Seven particles with a Gaussian well in two dimensions: the lowest level of each permutation symmetry

Seven particles of equal mass move in the two-dimensional continuum at zero total momentum, with H = Σpᵢ²/2m + Σv(rᵢⱼ) over 21 pairs and v(r) = −8 exp(−r²). Units are ħ = m = 1. Functions of their positions are sorted by Young diagrams, from the symmetric [7] to the antisymmetric [1,1,1,1,1,1,1]. Bound the bottom E of the spectrum for each diagram. Which orderings follow?

Bounds and ranges are rounded outwards (lower ends down, upper ends up). Gaps come from the printed numbers.

Pairs. At zero total momentum H is the sum over pairs of ap² + v with a = 2/7 (Hall–Post), so an even pair is above that operator's lowest even level, and an odd pair above its lowest odd one (0 if there is none). These are at least −5.269 and −2.869. On average, even pairs outnumber odd ones by the diagram's content, Σ(column − row).
Stars. H is also half the sum, over each choice of a central particle, of the others moving independently around it in ap² + v with a = 1/6 (Lévy-Leblond). They must fill its levels as if each column of the diagram were one kind of fermion. Let Fₙ be the sum of the lowest n states; labels such as 1p count the levels within a partial wave. A column of length n then contributes [(7 − n)Fₙ + nFₙ₋₁]/2. The lowest states are at or above −5.861 (1s), −3.906 (1p ×2), −2.336 (2s) and −2.161 (1d ×2).
diagram | content | even, odd pairs | pairs: E ≥
[7] | 21 | 21, 0 | −110.7
[6,1] | 14 | 17.5, 3.5 | −102.3
[5,2] | 9 | 15, 6 | −96.3
[5,1,1] | 7 | 14, 7 | −93.9
[4,3] | 6 | 13.5, 7.5 | −92.7
[4,2,1] | 3 | 12, 9 | −89.1
[4,1,1,1] | 0 | 10.5, 10.5 | −85.5
[3,3,1] | 1 | 11, 10 | −86.7
[3,2,2] | −1 | 10, 11 | −84.3
[3,2,1,1] | −3 | 9, 12 | −81.9
[3,1,1,1,1] | −7 | 7, 14 | −77.1
[2,2,2,1] | −6 | 7.5, 13.5 | −78.3
[2,2,1,1,1] | −9 | 6, 15 | −74.7
[2,1,1,1,1,1] | −14 | 3.5, 17.5 | −68.7
[1,1,1,1,1,1,1] | −21 | 0, 21 | −60.3
Stars beat pairs for none of these; for [1,1,1,1,1,1,1] they give 3.5 F₆ ≥ −71.2.

Upper bounds come from one determinant for each column, a product that has exactly that symmetry because the columns fill nested sets of oscillator orbitals, the lowest being exp(−r²/2s), filled in the order x, y, xx, xy, …. With Q quanta, their internal kinetic energy is (Q + 6)/2s, and their potential energy is a sum of Talmi integrals Iₖ, the means of v in the densities r²ᵏ exp(−r²/2s). As v is concave in r², any tangent α + λr² lies above it, and that solvable problem bounds E from the same side (envelope theory). The gap to the best lower bound is relative to the size of the lower bound.
diagram | Q | ⟨V⟩ | s | E ≤ | envelope: E ≤ | gap
[7] | 0 | 21I₀ | 0.117 | −110.5 | −107.6 | 0.18%
[6,1] | 1 | (35/2)I₀ + (7/2)I₁ | 0.121 | −101.9 | −98.1 | 0.39%
[5,2] | 2 | (59/4)I₀ + (11/2)I₁ + (3/4)I₂ | 0.125 | −93.6 | −88.9 | 2.8%
[5,1,1] | 2 | 14I₀ + 7I₁ | 0.124 | −93.4 | −88.9 | 0.53%
[4,3] | 3 | (51/4)I₀ + 6I₁ + (9/4)I₂ | 0.13 | −85.5 | −79.8 | 7.8%
[4,2,1] | 3 | (23/2)I₀ + (17/2)I₁ + I₂ | 0.128 | −85.2 | −79.8 | 4.4%
[4,1,1,1] | 4 | (81/8)I₀ + 10I₁ − (11/8)I₂ + (9/4)I₃ | 0.135 | −77.8 | −71.0 | 9.0%
[3,3,1] | 4 | (39/4)I₀ + (17/2)I₁ + (11/4)I₂ | 0.133 | −77.2 | −71.0 | 11%
[3,2,2] | 4 | 9I₀ + 10I₁ + 2I₂ | 0.132 | −77.0 | −71.0 | 8.7%
[3,2,1,1] | 5 | (131/16)I₀ + (181/16)I₁ − (27/16)I₂ + (51/16)I₃ | 0.14 | −70.1 | −62.3 | 14%
[3,1,1,1,1] | 6 | (25/4)I₀ + (107/8)I₁ − (7/2)I₂ + (39/8)I₃ | 0.145 | −62.7 | −53.9 | 19%
[2,2,2,1] | 6 | 6I₀ + (99/8)I₁ − (3/4)I₂ + (27/8)I₃ | 0.143 | −62.2 | −53.9 | 21%
[2,2,1,1,1] | 7 | (79/16)I₀ + (221/16)I₁ − (63/16)I₂ + (99/16)I₃ | 0.15 | −55.4 | −45.7 | 26%
[2,1,1,1,1,1] | 8 | 3I₀ + 17I₁ − 8I₂ + 9I₃ | 0.156 | −48.3 | −37.7 | 30%
[1,1,1,1,1,1,1] | 11 | (173/8)I₁ − (39/2)I₂ + (207/8)I₃ − (53/4)I₄ + (25/4)I₅ | 0.182 | −29.9 | −15.2 | 50%

What follows. The bounds order 78 of the 105 pairs of diagrams, through chains of these steps: [7] is below [6,1]; [6,1] is below [5,2] and [5,1,1]; [5,2] and [5,1,1] are below [4,3], [4,2,1], [4,1,1,1] and [3,3,1]; [4,3] and [4,2,1] are below [3,2,2], [3,2,1,1], [3,1,1,1,1] and [2,2,2,1]; [4,1,1,1] and [3,3,1] are below [3,1,1,1,1], [2,2,1,1,1] and [2,1,1,1,1,1]; [3,2,2] is below [2,2,1,1,1], [2,1,1,1,1,1] and [1,1,1,1,1,1,1]; and more. Among them is [5,1,1] < [4,3], where neither diagram comes from the other by moving boxes downwards. The step from [7] to [6,1] costs between 8.20 and 8.80.